Carrying a lower bound's operators from one geometry to the next: 6 electrons in 5 orbitals of [CH₂=CHCH₂···H···CH₂OH]⁺ with H1 1.10 Å from C2 and 2.39 Å from C10

The reacting complex [CH₂=CHCH₂···H···CH₂OH]⁺, with H1 1.10 Å from C2 and 2.39 Å from C10, in a straight line. Bond lengths in Å: C10–O 1.41. We keep 6 electrons in 5 localized RHF/6-31G orbitals, and freeze the other 34. Filled in the mean field: 1 = sp(O), 2 = π(C10–O), 3 = σ(H1–C2). Empty: 4 = π*(C10–O), 5 = σ*(H1–C2).

Let a_p and b_p remove an up and a down electron from orbital p, and E_pq = a_p†a_q + b_p†b_q. Then H = Σ h_pq E_pq + ½ Σ (pq|rs) (E_pq E_rs − δ_qr E_ps) is defined by these rounded integrals, with h_pq = h_qp and (pq|rs) = (qp|rs) = (rs|pq). Any others are set to zero. That can drop small repulsion integrals, apart from their mean field, which we add to h. With that and the rounding, this H is only a model of the active space. Energies are in millihartree.
h11 = −3461, h22 = −3058, h33 = −2105, h44 = −2194, h55 = −1220, h12 = −45, h13 = 2, h14 = −11, h15 = 2, h23 = 10, h24 = 370, h25 = −29, h34 = 34, h35 = −100, h45 = 35
(11|11) = 919, (11|22) = 640, (11|33) = 152, (11|44) = 400, (11|55) = 146, (22|22) = 655, (22|33) = 168, (22|44) = 449, (22|55) = 162, (33|33) = 648, (33|44) = 226, (33|55) = 616, (44|44) = 562, (44|55) = 217, (55|55) = 634
(12|12) = 63, (14|14) = 22, (23|23) = 2, (24|24) = 117, (34|34) = 15, (35|35) = 154, (45|45) = 5
(11|12) = −2, (11|14) = 3, (11|15) = −2, (11|24) = −168, (11|25) = 12, (11|34) = −23, (11|35) = 18, (11|45) = 3, (22|12) = 17, (22|14) = −6, (22|23) = −3, (22|24) = −128, (22|25) = 13, (22|34) = −29, (22|35) = 22, (22|45) = 6, (33|12) = −6, (33|14) = 5, (33|23) = 17, (33|24) = 31, (33|25) = −6, (33|34) = 61, (33|35) = 20, (33|45) = 11, (44|12) = −5, (44|14) = 11, (44|23) = −15, (44|24) = 55, (44|25) = 11, (44|34) = −43, (44|35) = 37, (44|45) = 17, (55|12) = −6, (55|14) = 5, (55|23) = 16, (55|24) = 30, (55|25) = −8, (55|34) = 56, (55|35) = −3, (55|45) = 7
(12|13) = 2, (12|14) = −35, (12|24) = −11, (14|24) = 9, (23|24) = −8, (23|34) = 5, (23|35) = −4, (24|25) = −2, (24|34) = −8, (24|35) = 8, (24|45) = 6, (25|34) = −2, (25|35) = 7, (35|45) = 21

E₀ is the lowest energy of this finite-basis H for 6 electrons with total spin 0. ⟨H⟩ is linear in the moments γ_pq = ⟨E_pq⟩ and Γ(pq|rs) = ⟨E_pq E_rs⟩ − δ_qr γ_ps, the spin-free one- and two-electron reduced density matrices (RDMs). As H is real, we can take the state to be real, with γ_pq = γ_qp and Γ(pq|rs) = Γ(rs|pq) = Γ(qp|sr). Minimizing ⟨H⟩ over all values of the moments that meet a chosen set of necessary conditions is a semidefinite program, and gives a lower bound (the variational 2-RDM method, or bootstrap).

Our operators are the excitations E_pq, the triplet excitations M_pq = √6 b_p†a_q, the singlet pairs S_pq = b_q a_p + b_p a_q, the triplet pairs T_pq = √6 a_q a_p, the hole pairs S† and T†, and c_p = √2 a_p and c†. The square roots only clear fractions. Averaging a state over all directions of its spin leaves γ and Γ unchanged, so we always do so, for trial states too. Then γ and Γ determine the averages of our operators' products. Normal ordering gives
⟨E_pq†E_rs⟩ = δ_pr γ_qs + Γ(qp|rs)
⟨M_pq†M_rs⟩ = 3δ_pr γ_qs − Γ(qp|rs) − 2Γ(qs|rp)
⟨S_pq†S_rs⟩ = Γ(pr|qs) + Γ(ps|qr)
⟨T_pq†T_rs⟩ = Γ(pr|qs) − Γ(ps|qr)
For holes, add 2δ_pq w_rs + 2δ_rs w_pq − δ_ps w_rq − δ_rq w_ps to each Γ(pq|rs), where w = δ − γ.

The N-representability conditions that we impose are:
- Sum rules, two for the number of electrons and one for the total spin: Σ γ_pp = 6, Σ_r Γ(pq|rr) = 5γ_pq and Σ_r Γ(pr|rq) = −γ_pq.
- Box bounds: 0 ≤ γ_pp ≤ 2, 0 ≤ Γ(pp|qq) ≤ 4, and any other γ is within ±1 and Γ within ±2.
- ⟨A†A⟩ ≥ 0 for each single operator A above.
- The square O†O has ⟨O†O⟩ ≥ 0 for every real combination O of the operators in a chosen basis, so that their moment matrix ⟨A†B⟩ is positive semidefinite. It has a block for each type of operator, and the constant 1 counts as type E. Complete blocks give the P (S, T), Q (S†, T†) and G (E, M) conditions.

This H is small enough to diagonalize, so we do that first. To make a trial state, we take the main kets of the exact lowest state, and optimize and round their amplitudes. This trial state, which we don't normalize, gives an upper bound. In its kets, pq creates the singlet pair a_p†b_q† + a_q†b_p†, and pp creates a_p†b_p†.
ψ = 500|11 22 33⟩ − 72|11 33 44⟩ − 45|11 22 55⟩ + 32|11 24 33⟩ + 6|11 44 55⟩ + 5|11 22 34⟩ − 5|11 23 44⟩ − 5|22 33 44⟩ − 4|11 22 44⟩ + 4|11 33 45⟩ − 4|14 22 33⟩ + 3|11 23 55⟩ − 3|11 24 35⟩ − 3|11 24 55⟩ − 2|11 22 35⟩ + 2|11 22 45⟩ − 2|11 25 33⟩ + 2|11 35 44⟩
Its energy is U ≈ −11347.788, and its correlation energy, counted from its first ket, is 32. The orbitals hold 2.00, 1.95, 1.98, 0.05 and 0.02 electrons. By the gap we mean U minus the lower bound, and by a gain or loss a rise or fall of the lower bound. We also solve with complete blocks beforehand, and use that bound and E₀ to judge our progress and decide when to stop.

We start from the 76 operators that come nearest to annihilating ψ, and add 2 by a quick search that, after each solve, takes the candidate with the highest estimated gain per operator. That gives this basis:
Block E: all but the constant, E11, E22, E33, E41, E42, E43, E51 and E52
Block M: all but M41, M42, M43, M51, M52 and M53
Block S: all but S11, S12, S13, S22, S23 and S33
Block S†: all but S45† and S55†
Block T: all but T12, T13 and T23
Block T†: all but T25† and T45†
Block c: c4, c5
Block c†: c1†, c2†, c3†
The bound is then −11383.9.

At each step we look for single operators or small groups that would rule out the current minimizer, and shortlist them, mainly by cheap estimates that use ψ. We try each candidate by solving again, and keep the one that raises the bound most per operator. Those that we show or work through are picked afterwards: the winner, and a sample that favours large gains and violations. Choices are made before rounding, and ties or very near ties are broken arbitrarily. Gains, losses and computed bounds follow from the rounded gaps, so a very small gain or loss shows as zero. Moments, matrix entries, weights and other diagnostics are each rounded from unrounded values, so they can disagree in the last digits, or show as zero when small. Numbers are computed in floating point unless they are called proved. Proved bounds are rounded outwards, and the windows between them come from the printed numbers, as do percentages. By the minimizer we mean the optimal moments, taken near their analytic centre if they aren't unique.

In tables, O combines the new operators, and perhaps some already in the basis, so that its square has a negative average at the minimizer.

Steps 1 to 6, showing only what we keep:
step | gap | add | O | ⟨O†O⟩ | in ψ | gain
1 | 36.1 | M42 | M25 + 0.6 M42 | −5.1 | 2.0 | 15.8
2 | 20.32 | S33 | S55 + 0.2 S33 | −0.14 | 0.048 | 8.64
3 | 11.68 | S55† | S33† + 0.1 S55† | −0.056 | 0.0008 | 5.33
4 | 6.35 | E42 | E35 + 0.2 E42 | −0.053 | 0.086 | 4.19
5 | 2.163 | S22 | S44 + 0.15 S22 | −0.015 | 0.0017 | 0.484
6 | 1.679 | S23 | S55 − 0.7 S45 + 0.1 S33 + 0.08 S23 | −0.0072 | 0.011 | 0.348

With 6 operators added, the gap is 1.331. We stop here, and accept this gap against the 0.415 that complete blocks would leave. We try removing each operator in turn, and drop 28 that add little. We keep these, with a gap of 1.436:
Block E: all but the constant, E11, E22, E31, E32, E33, E41, E43, E45, E51, E52 and E55
Block M: M12, M14, M21, M24, M33, M35, M42, M45, M55
Block S: all but S11, S12, S13, S14 and S15
Block S†: all but S45†
Block T: T25, T34, T35, T45
Block T†: T12†, T14†, T23†, T34†, T35†

The dual solution is a certificate: it writes ⟨H⟩ as the bound plus nonnegative terms, such as weighted squares. A term's slack is its value in ψ, so the slacks add up to the gap and show where the bound, or ψ, falls short. In a tight certificate, an operator's square can therefore have a large weight only if the operator nearly annihilates ψ. A certificate's split into squares isn't unique, so squares that we quote in different places can come from different splits.

The sum-of-squares certificate for the conditions that we chose, rounded to rational numbers and verified in exact arithmetic, proves E₀ ≥ −11349.225. These are some of its main squares:
weight | operator | slack
289 | E35 + 0.09 E53 + 0.07 E25 + 0.05 E44 + … | 0.17
135 | S55 + 0.09 S33 + 0.03 S34 + … | 0.02
135 | S33† + 0.28 S34† + 0.09 S55† − 0.05 S25† + … | 0.22
83 | S44 + 0.25 S24 − 0.17 S34 + 0.13 S22 + … | 0.12
To see why E35 and E53 go together, note that E35|11 22 55⟩ = E53|11 22 33⟩. These kets have amplitudes −45 and 500 in ψ, so they cancel in E35 + 0.09 E53. Its square averages to 0.00051 in ψ, against 0.017 for E35 alone.
Note that S55|11 22 55⟩ = S33|11 22 33⟩. These kets have amplitudes −45 and 500 in ψ, so they cancel in S55 + 0.09 S33. Its square averages to 0.00029 in ψ, against 0.032 for S55 alone.
Note that S33†|11 22 55⟩ = S55†|11 22 33⟩. These kets have amplitudes −45 and 500 in ψ, so they cancel in S33† + 0.09 S55†. Its square averages to 0.00040 in ψ, against 0.032 for S33† alone.

With the trial state, we have proved −11349.225 ≤ E₀ ≤ −11347.788, a window of 1.437, or 4.5% of ψ's correlation energy. Our earlier diagonalization gave E₀ ≈ −11347.853, so the lower bound is off by 1.372 and the upper by 0.065.

The next geometry: 6 electrons in 5 orbitals of [CH₂=CHCH₂···H···CH₂OH]⁺ with H1 1.32 Å from C2 and 1.32 Å from C10. The orbitals are now 1 = sp(O), 2 = p(O), 3 = σ(C2–H1–C10), 4 = σ*(H1–C10), 5 = σ*(H1–C2). We number each geometry's orbitals to match the last as well as we can, by their names, integrals and mean-field density, and carry each operator over by those numbers. H now has these integrals:
h11 = −3615, h22 = −3252, h33 = −2390, h44 = −1938, h55 = −1397, h12 = 29, h13 = 40, h14 = 103, h15 = −71, h23 = 75, h24 = 196, h25 = −139, h34 = 84, h35 = −200, h45 = 230
(11|11) = 892, (11|22) = 700, (11|33) = 221, (11|44) = 312, (11|55) = 175, (22|22) = 733, (22|33) = 246, (22|44) = 335, (22|55) = 193, (33|33) = 576, (33|44) = 498, (33|55) = 477, (44|44) = 592, (44|55) = 344, (55|55) = 590
(12|12) = 94, (13|13) = 2, (14|14) = 15, (15|15) = 4, (23|23) = 5, (24|24) = 30, (25|25) = 10, (34|34) = 117, (35|35) = 108, (45|45) = 28
(11|12) = −14, (11|14) = −64, (11|15) = 37, (11|23) = −9, (11|24) = −91, (11|25) = 54, (11|34) = −38, (11|35) = 29, (11|45) = −16, (22|12) = −13, (22|13) = −5, (22|14) = −38, (22|15) = 24, (22|23) = −12, (22|24) = −91, (22|25) = 55, (22|34) = −40, (22|35) = 32, (22|45) = −14, (33|14) = 23, (33|15) = −10, (33|23) = 7, (33|24) = 39, (33|25) = −13, (33|34) = 70, (33|35) = 76, (33|45) = 64, (44|12) = 8, (44|13) = −12, (44|14) = 19, (44|23) = −16, (44|24) = 41, (44|25) = 5, (44|34) = −46, (44|35) = 97, (44|45) = 33, (55|13) = 10, (55|14) = 15, (55|15) = −19, (55|23) = 24, (55|24) = 24, (55|25) = −33, (55|34) = 92, (55|35) = −55, (55|45) = 39
(12|14) = −20, (12|15) = 10, (12|24) = −2, (12|34) = −3, (12|45) = −2, (13|14) = −2, (13|23) = 3, (13|24) = −2, (13|34) = 11, (13|35) = −6, (13|45) = 2, (14|15) = −6, (14|24) = 14, (14|25) = −6, (14|35) = 5, (14|45) = 4, (15|24) = −6, (15|25) = 5, (15|34) = −4, (15|35) = 7, (23|24) = −2, (23|25) = −3, (23|34) = 21, (23|35) = −10, (23|45) = 4, (24|25) = −12, (24|34) = −4, (24|35) = 8, (24|45) = 7, (25|34) = −6, (25|35) = 15, (34|35) = 6, (34|45) = 41, (35|45) = 32

As before, we first diagonalize H, solve with complete blocks, and make a trial state:
ψ = 200|11 22 33⟩ − 16|11 22 44⟩ − 15|11 22 55⟩ + 4|11 22 45⟩ − 4|11 33 44⟩ + 3|11 23 55⟩ − 2|11 22 34⟩ + 2|11 25 34⟩ + 2|11 33 45⟩ − 2|11 33 55⟩ + 2|12 33 44⟩ − |11 22 35⟩ − |12 33 45⟩ + |13 22 55⟩ + |15 22 34⟩
Its energy is U ≈ −11866.267, and its correlation energy, counted from its first ket, is 19.3. The orbitals hold 2.00, 2.00, 1.97, 0.02 and 0.01 electrons.

With the same 56 operators, the bound is −11939.8 and the gap is 73.5. This is what removing some of them would lose, for the last H and for this one:
operator | loss before | loss now
E21 | 0.016 | 14.3
E24 | 1.137 | 6.9
M42 | 0.392 | 0.2
S45 | 1.96 | 12.5
S11† | 45.0 | 157.0
S13† | 0.098 | 11.3
S14† | 1.59 | 9.0
S44† | 47.0 | 39.1
T25 | 0.149 | 1.2

Step 1. The gap is 73.5. We try 48 candidates, and show 10.
Terms with most slack, taking at most one from each block: 12(2 − Γ(14|15)) has 24; 12(2 − Γ(14|25)) has 24; 8.0(2 − Γ(15|34)) has 16.
(a) The minimizer has Γ(15|34) = 2 (0.02 in ψ; coefficient −8 in ⟨H⟩, counting every term with this moment), γ33 = 1.96, γ55 = 0.04, Γ(15|51) = −0.03 and Γ(34|43) = −0.01. For O = E15 − 0.6 E43,
⟨O†O⟩ = [γ55 + Γ(15|51)] + 0.36[γ33 + Γ(34|43)] − 1.2Γ(15|34) = 0.01 + 0.70 − 2.40 = −1.69, against 0.69 in ψ.
Adding E43 would constrain Γ(15|34), whose box-bound term has slack 16. It gains 18.1.
(b) The minimizer has Γ(14|15) = 2 (0.00 in ψ; coefficient −12 in ⟨H⟩), γ11 = 2.00 and Γ(14|41) = −0.03. For O = E15 − 0.6 E41,
⟨O†O⟩ = [γ55 + Γ(15|51)] + 0.36[γ11 + Γ(14|41)] − 1.2Γ(14|15) = 0.01 + 0.71 − 2.40 = −1.68, against 0.71 in ψ.
Adding E41 would constrain Γ(14|15) and Γ(14|25), whose box-bound terms have slack 24 + 24 = 48. It gains 46.5.
(c) The minimizer has Γ(14|15) = 2 (0.00 in ψ; coefficient −12 in ⟨H⟩). For A = S11† and B = S45†,
⟨A†A⟩ = 4 − 4γ11 + 2Γ(11|11) = 0.00
⟨A†B⟩ = 2Γ(14|15) = 4, ⟨B†B⟩ = 2 − γ44 − γ55 + Γ(44|55) + Γ(45|54) = 1.95
So O = A − 0.8B has ⟨O†O⟩ = −5.2, against 1.3 in ψ.
Adding S45† would constrain Γ(14|15), Γ(14|25) and Γ(15|34), whose box-bound terms have slack 24 + 24 + 16 = 64. It gains 65.1.
Gains from other candidates: M51 → 45.2; M53 → 16.1; S11 → 23.7; T12 → 18.0; T12 and T13 → 32.9; T13 → 13.0; T45† → 21.7.
We keep S45†, which puts a singlet pair into σ*(H1–C10) and σ*(H1–C2).

If a square averages to −v at the minimizer, forcing it up to zero should raise the bound by about kv²/2, where k is its stiffness. A new operator often gains more than that, since it allows other squares too. One extra solve gives the stiffness of every square: 1/k = gᵀ(∇²Φ)⁻¹g, where g is the gradient of that average with respect to the independent moments, and Φ = −μ Σ log det is the interior-point solver's barrier, summed over the blocks and scalar inequalities, at the central path's point with μ = gap/200. These estimates can be a poor guide, so we leave them out at steps where box bounds account for much of the gap, and out of a step's table, or its set of worked examples, if that has an estimate far above the gap.

Step 2. The gap is 8.37. We try 49 candidates, and show 10.
add | lowest eigenvector of the enlarged matrix | eigenvalue −v | eigenvector's square in ψ | k | kv²/2 | gain
E22 | 0.6 E25 − 0.5 E21 − 0.4 E14 + 0.05 E22 + … | −0.0095 | 0.015 | 9400 | 0.42 | 0.61
E31 | 0.8 E35 + 0.5 E31 + 0.2 E34 − 0.2 E21 + … | −0.013 | 0.012 | 2900 | 0.25 | 0.79
E33 | 0.6 E25 − 0.5 E21 + 0.3 E23 + 0.05 E33 + … | −0.0073 | 0.012 | 12000 | 0.32 | 0.48
E43 | 0.7 E25 − 0.6 E34 + 0.2 E15 − 0.2 E43 + … | −0.045 | 0.021 | 1500 | 1.5 | 3.03
M34 | 0.6 M33 + 0.4 M14 − 0.4 M34 − 0.4 M35 + … | −0.011 | 0.011 | 3500 | 0.21 | 0.44
M44 | 0.7 M44 − 0.5 M33 + 0.4 M45 + 0.2 M14 + … | −0.015 | 0.0049 | 2200 | 0.25 | 0.53
M53 | 0.6 M35 − 0.6 M24 − 0.4 M14 − 0.09 M53 + … | −0.037 | 0.020 | 690 | 0.47 | 0.61
M54 | 0.6 M45 + 0.6 M54 + 0.5 M12 − 0.3 M14 + … | −0.010 | 0.012 | 1100 | 0.06 | 0.13
T15 | 0.7 T35 + 0.5 T45 + 0.3 T15 + 0.3 T34 + … | −0.0092 | 0.0032 | 2400 | 0.10 | 0.50
T13† | 0.7 T13† + 0.7 T35† − 0.2 T34† + 0.04 T12† + … | −0.046 | 0.015 | 420 | 0.44 | 0.85
We keep E43, which moves an electron from σ(C2–H1–C10) to σ*(H1–C10). Note that E34|11 22 44⟩ = E43|11 22 33⟩. These kets have amplitudes −16 and 200 in ψ, so they cancel in E34 + 0.08 E43. Its square averages to 0.0022 in ψ, against 0.015 for E34 alone. The new certificate has E43 in the square of E34 + 0.51 E13 − 0.41 E54 + 0.13 E43 + …, with weight 123, and its cross terms with E43 supply 31 of the coefficient 117 of Γ(34|34) in ⟨H⟩.

Step 3. The gap is 5.34. We try 48 candidates, and show 10.
Slack in each block or other part of the certificate, leaving out any that rounds to zero: E 1.8, M 0.2, S 0.4, S† 2.2, T 0.1, T† 0.6.
Terms with most slack: the square of S34† − 0.9 S35† − 0.47 S11† + 0.43 S23† + … with weight 63 has 1.0; the square of E34 − 0.46 E54 + 0.45 E13 + 0.44 E35 + … with weight 115 has 1.0; the square of T35† − 0.94 T34† + 0.14 T23† + 0.11 T14† + … with weight 15 has 0.6.
add | eigenvector | −v | in ψ | k | kv²/2 | gain
E45 | 0.6 E45 − 0.5 E15 + 0.4 E13 − 0.3 E54 + … | −0.017 | 0.0035 | 3600 | 0.52 | 1.06
M13 | 0.7 M13 + 0.5 M33 − 0.3 M35 + 0.3 M45 + … | −0.0060 | 0.0056 | 4100 | 0.07 | 0.16
M15 | 0.7 M15 − 0.5 M33 − 0.4 M45 + 0.3 M55 + … | −0.024 | 0.0050 | 750 | 0.22 | 0.60
M25 | 0.6 M25 − 0.5 M14 − 0.4 M21 − 0.4 M24 + … | −0.010 | 0.0092 | 1400 | 0.07 | 0.15
M31 | 0.8 M33 − 0.4 M12 − 0.3 M24 + 0.2 M31 + … | −0.0017 | 0.0049 | 4500 | 0.01 | 0.02
M34 | 0.6 M33 + 0.5 M14 − 0.4 M34 − 0.4 M35 + … | −0.010 | 0.0090 | 4900 | 0.25 | 0.40
M43 | 0.9 M33 + 0.4 M14 − 0.2 M35 − 0.019 M43 + … | −0.0019 | 0.0035 | 8800 | 0.02 | 0.06
S13 | 0.8 S55 + 0.4 S44 + 0.4 S45 + 0.04 S13 + … | −0.0024 | 0.0024 | 18000 | 0.05 | 0.17
T15 | 0.7 T35 + 0.5 T34 + 0.4 T45 + 0.3 T15 + … | −0.0083 | 0.0043 | 3600 | 0.12 | 0.54
T24† | 0.7 T12† + 0.7 T24† − 0.2 T23† − 0.1 T35† + … | −0.033 | 0.0007 | 930 | 0.51 | 1.13
We keep T24†, which puts a triplet pair into p(O) and σ*(H1–C10). Since T24† puts an electron into the nearly full p(O), it nearly annihilates ψ, and its square averages to only 0.0033 there. The new certificate has T24† in the square of T12† + 0.63 T24† − 0.19 T35† − 0.19 T23† + …, with weight 52, and its cross terms with T24† supply −66 of the coefficient −76 of Γ(14|22) in ⟨H⟩.

Step 4. The gap is 4.21. We try 48 candidates, and show 14.
(a) The minimizer has γ55 = 0.021 (0.014 in ψ) and Γ(13|54) = −0.009 (0.001 in ψ; coefficient 4 in ⟨H⟩). For A = T15† and B = T34†,
⟨A†A⟩ = 6 − 3γ11 − 3γ55 + Γ(11|55) − Γ(15|51) = 0
⟨A†B⟩ = Γ(13|54) − Γ(14|53) = −0.016, ⟨B†B⟩ = 6 − 3γ33 − 3γ44 + Γ(33|44) − Γ(34|43) = 0.028
So O = A + 0.4B has ⟨O†O⟩ = −0.0083, against 0.0071 in ψ.
Adding T15† would give the enlarged matrix the lowest eigenvalue −0.012, whose eigenvector's square has stiffness 3600, which suggests a gain of 0.26. It gains 0.38.
(b) The minimizer has Γ(13|54) = −0.009 (0.001 in ψ; coefficient 4 in ⟨H⟩) and Γ(45|54) = −0.008 (0.001 in ψ; coefficient 28 in ⟨H⟩). For A = E13, B = E45 and C = E54,
⟨A†A⟩ = γ33 + Γ(13|31) = 0.001
⟨A†B⟩ = Γ(13|54) = −0.009, ⟨B†B⟩ = γ55 + Γ(45|54) = 0.013
⟨A†C⟩ = Γ(13|45) = 0.001, ⟨B†C⟩ = Γ(45|45) = 0.014, ⟨C†C⟩ = γ44 + Γ(45|54) = 0.012
So O = A + 0.9B − 0.7C has ⟨O†O⟩ = −0.018, against 0.0056 in ψ.
Adding E45 would give eigenvalue −0.013 and stiffness 7300, so we expect 0.62. It gains 1.04.
(c) The minimizer has Γ(44|55) = 0.018 (0.002 in ψ). For A = M45, B = M54 and C = M14,
⟨A†A⟩ = 3γ55 − 2Γ(44|55) − Γ(45|54) = 0.036
⟨A†B⟩ = −3Γ(45|45) = −0.041, ⟨B†B⟩ = 3γ44 − 2Γ(44|55) − Γ(45|54) = 0.034
⟨A†C⟩ = −3Γ(14|54) = 0.006, ⟨B†C⟩ = −Γ(14|45) − 2Γ(15|44) = 0.008, ⟨C†C⟩ = 3γ44 − 2Γ(11|44) − Γ(14|41) = 0.007
So O = A + B − 0.7C has ⟨O†O⟩ = −0.028, against 0.0071 in ψ.
Adding M54 would give eigenvalue −0.018 and stiffness 1300, so we expect 0.21. It gains 0.34.
Gains from other candidates: E22 → 0.11; E51 → 0.12; E52 → 0.32; M15 → 0.27; M23 → 0.07; M25 → 0.06; M34 → 0.30; M34 and M53 → 0.61; S13 → 0.18; S14 → 0.21; S15 → 0.29.
We keep E45, which moves an electron from σ*(H1–C2) to σ*(H1–C10). Since E45 takes an electron from the nearly empty σ*(H1–C2), it nearly annihilates ψ, and its square averages to only 0.015 there. The new certificate has E45 in the square of E45 − 0.94 E54 + 0.5 E13 + 0.4 E44 + …, with weight 63, and its cross terms with E45 supply 50 of the coefficient 66 of Γ(44|45) in ⟨H⟩.

Step 5. The gap is 3.17. We try 46 candidates, and show 9.
Slack by part: E 1.07, M 0.20, S 0.33, S† 1.45, T 0.04, T† 0.08.
Terms with most slack: the square of S11† − 0.67 S34† + 0.64 S22† + 0.55 S35† + … with weight 62 has 0.6; the square of E54 − 0.87 E34 − 0.85 E45 − 0.72 E13 + … with weight 51 has 0.5; the square of S34 − 0.52 S44 + 0.48 S35 + 0.29 S45 + … with weight 119 has 0.23.
add | eigenvector | −v | in ψ | k | kv²/2 | gain
1 | 0.5 E34 + 0.5 E25 − 0.4 E21 + 0.04 + … | −0.0014 | 0.0038 | 23000 | 0.02 | 0.02
E22, E33 | 0.7 E15 − 0.3 E34 + 0.3 E22 − 0.3 E33 + … | −0.0066 | 0.0037 | 5300 | 0.12 | 0.46
E32 | 0.5 E23 − 0.4 E54 + 0.4 E45 − 0.3 E32 + … | −0.0029 | 0.0031 | 51000 | 0.21 | 0.30
E55 | 0.4 E34 + 0.4 E14 + 0.4 E55 − 0.4 E15 + … | −0.0047 | 0.0031 | 9000 | 0.10 | 0.31
M54 | 0.6 M54 + 0.5 M45 − 0.5 M14 + 0.2 M24 + … | −0.012 | 0.0044 | 1700 | 0.12 | 0.19
S12 | 0.8 S44 + 0.5 S55 − 0.4 S34 + 0.03 S12 + … | −0.0019 | 0.0015 | 39000 | 0.07 | 0.17
S14 | 0.7 S34 + 0.5 S45 + 0.4 S35 + 0.3 S14 + … | −0.0016 | 0.0023 | 28000 | 0.04 | 0.14
S15 | 0.7 S55 − 0.4 S44 + 0.4 S34 − 0.3 S15 + … | −0.0022 | 0.0019 | 12000 | 0.03 | 0.13
T25† | 0.7 T12† − 0.6 T25† + 0.3 T24† + 0.08 T23† + … | −0.012 | 0.0009 | 1900 | 0.14 | 0.33
We keep T25†, which puts a triplet pair into p(O) and σ*(H1–C2).

Step 6. The gap is 2.838. We try 43 candidates, and show 7.
add | eigenvector | −v | in ψ | k | kv²/2 | gain
E32 | 0.5 E23 + 0.4 E13 − 0.4 E54 − 0.3 E32 + … | −0.0027 | 0.0027 | 63000 | 0.23 | 0.301
M15 | 0.7 M15 + 0.6 M55 − 0.4 M33 − 0.3 M45 + … | −0.0056 | 0.0021 | 1200 | 0.019 | 0.037
M43 | 0.8 M33 − 0.4 M55 + 0.3 M45 − 0.013 M43 + … | −0.00080 | 0.0042 | 17000 | 0.005 | 0.026
M54 | 0.6 M54 + 0.5 M45 − 0.4 M14 + 0.3 M24 + … | −0.010 | 0.0043 | 1600 | 0.080 | 0.149
S12 | 0.8 S44 + 0.4 S55 − 0.3 S34 + 0.04 S12 + … | −0.0021 | 0.0019 | 30000 | 0.066 | 0.185
S12, S13 | 0.8 S55 + 0.5 S44 + 0.2 S25 − 0.2 S34 + … | −0.0036 | 0.0031 | 18000 | 0.12 | 0.350
T13† | 0.6 T13† + 0.4 T25† − 0.4 T24† − 0.4 T14† + … | −0.0035 | 0.00095 | 4100 | 0.025 | 0.066
We keep E32, which moves an electron from p(O) to σ(C2–H1–C10).

With 6 operators added, the gap is 2.537. We stop here, and accept this gap against the 0.753 that complete blocks would leave. We try removing each operator in turn, and drop 9 that add little. We keep these, with a gap of 2.616:
Complete blocks: S†
Block E: all but the constant, E11, E22, E31, E33, E41, E51, E52 and E55
Block M: M33, M35, M45, M55
Block S: all but S11, S12, S13, S14 and S15
Block T†: all but T13†, T15† and T45†

The sum-of-squares certificate for the conditions that we chose, rounded to rational numbers and verified in exact arithmetic, proves E₀ ≥ −11868.883. These are some of its main squares:
weight | operator | slack
155 | S33† − 0.17 S14† + 0.13 S34† − 0.11 S15† + … | 0.14
134 | S55 − 0.44 S35 + 0.39 S45 + 0.28 S44 + … | 0.06
116 | E34 − 0.55 E25 + 0.48 E13 − 0.36 E15 + … | 0.32
90 | S44 + 0.66 S35 + 0.66 S45 + 0.09 S25 + … | 0.07

With the trial state, we have proved −11868.883 ≤ E₀ ≤ −11866.266, a window of 2.617, or 14% of ψ's correlation energy. Our earlier diagonalization gave E₀ ≈ −11866.681, so the lower bound is off by 2.202 and the upper by 0.415.

Here is a summary, with the gap that each H has if we give it the final basis, or complete blocks:
H1–C2 minus H1–C10 in Å | gap at first | added | dropped | kept | gap then | with the final basis | with complete blocks
−1.29 | 36.1 | 6 | 28 | 56 | 1.436 | 1.853 | 0.415
0 | 73.5 | 6 | 9 | 53 | 2.616 | 2.616 | 0.753